A wire network of five cells at flux 1/3 per square

1 2 · ·
1 2 2 3
4 2 2 5

Equal digits mark the unit squares of one cell, and thin wires follow the cells' outlines. With f = 1/3 flux quanta per square, bound the lowest eigenvalue λ of (−i d/ds − a)², where a is the vector potential along a wire and junctions are Kirchhoff. In a superconductor, λ sets the Little–Parks shift of Tc.

Bounds are rounded outwards (lower ones down, upper ones up). Percentages come from the printed bounds.

From the picture's lower left corner, the junctions are at A(1, 3), B(3, 2), C(0, 1), D(1, 1), E(3, 1), F(4, 1), G(1, 0), H(3, 0). A ring of length P whose flux is δ from an integer costs at least (2πδ/P)². Share out each wire's kinetic energy among rings:

cells enclosed | wires | P | flux | level | share | share×level ≥
1 | AC AD CD | 6 | 2/3 | π²/81 | 1/4 | 0.0304
2 | AB AD BE DG EH GH | 10 | 5/3 | π²/225 | 1/2 | 0.0219
3 | BE BF EF | 4 | 1/3 | π²/36 | 1/4 | 0.0685
4 | CD CG DG | 4 | 1/3 | π²/36 | 1/4 | 0.0685
5 | EF EH FH | 4 | 1/3 | π²/36 | 1/4 | 0.0685
1, 2, 4 | AB AC BE CG EH GH | 12 | 8/3 | π²/324 | 1/4 | 0.0076
2, 3, 5 | AB AD BF DG FH GH | 12 | 7/3 | π²/324 | 1/4 | 0.0076

No wire's shares may exceed 1 in all, and each wire collects share×level from every ring through it. The phase θ is for later.

wire | cells beside it | ℓ | θ = 2πf∫x dy | share used | cost per probability
AB | 2 | 3 | −4π/3 | 1 | 0.0219 + 0.0076 + 0.0076 = 0.0371
AC | 1 | 3 | 0 | 1/2 | 0.0304 + 0.0076 = 0.0380
AD | 1, 2 | 2 | −4π/3 | 1 | 0.0304 + 0.0219 + 0.0076 = 0.0599
BE | 2, 3 | 1 | −2π | 1 | 0.0219 + 0.0685 + 0.0076 = 0.0980
BF | 3 | 2 | −8π/3 | 1/2 | 0.0685 + 0.0076 = 0.0761
CD | 1, 4 | 1 | 0 | 1/2 | 0.0304 + 0.0685 = 0.0989
CG | 4 | 2 | 0 | 1/2 | 0.0685 + 0.0076 = 0.0761
DG | 2, 4 | 1 | −2π/3 | 1 | 0.0219 + 0.0685 + 0.0076 = 0.0980
EF | 3, 5 | 1 | 0 | 1/2 | 0.0685 + 0.0685 = 0.1370
EH | 2, 5 | 1 | −2π | 1 | 0.0219 + 0.0685 + 0.0076 = 0.0980
FH | 5 | 2 | −8π/3 | 1/2 | 0.0685 + 0.0076 = 0.0761
GH | 2 | 2 | 0 | 1 | 0.0219 + 0.0076 + 0.0076 = 0.0371

The cheapest wire bounds the whole, so λ ≥ 0.0371, set by AB and GH. From above, London's trial state has constant modulus. If its phase winds (1, 2, 0, 0, 0) times around the cells, its loop currents 2πj obey Kirchhoff's equations, with lengths as resistances and winding − flux as the source:

6j₁ − 2j₂ − j₄ = 1 − 2/3
−2j₁ + 10j₂ − j₃ − j₄ − j₅ = 2 − 5/3
−j₂ + 4j₃ − j₅ = −1/3
−j₁ − j₂ + 4j₄ = −1/3
−j₂ − j₃ + 4j₅ = −1/3

Thus j = (42, 13, −90, −57, −90)/849, and Σj×(right side) = 292/2547. Times 4π², over the total length 21, this gives λ ≤ 0.2156. The windings (1, 2, 0, 0, 1) give the next-lowest value, 0.3438.

Solving on each wire gives an exact count. The levels below k² number Σ⌊kℓ/π⌋ plus the negative pivots of the Hermitian matrix with diagonal Σ cot kℓ and off-diagonals −Σexp(iθ)/sin kℓ.

Here every kℓ is below π, so only the pivots count.

k | pivots, A to H | count
0.3965 | 1.79, 3.12, 2.99, 2.72, 4.71, 2.57, 0.645, 0.011 | 0
0.3966 | 1.79, 3.12, 2.99, 2.72, 4.70, 2.57, 0.639, −0.011 | 1

The count gives 0.157212 ≤ λ ≤ 0.157292. The rings reach 24% of that upper bound, and London's exceeds it by 37%.

The three methods at this and other fields:

flux f | rings' bound, best shares | λ | London's bound | windings
1/12 | 0.0300 | 0.0627 to 0.0628 | 0.0666 | (0, 1, 0, 0, 0)
1/6 | 0.0423 | 0.0913 to 0.0914 | 0.0979 | (0, 1, 0, 0, 0)
1/4 | 0.0649 | 0.172 to 0.173 | 0.193 | (1, 1, 0, 0, 0)
1/3 | 0.0392 | 0.157212 to 0.157292 | 0.216 | (1, 2, 0, 0, 0)
5/12 | 0.0350 | 0.140 to 0.141 | 0.283 | (1, 2, 0, 0, 1)
1/2 | 0.0761 | 0.147 to 0.148 | 0.335 | (1, 2, 0, 1, 1)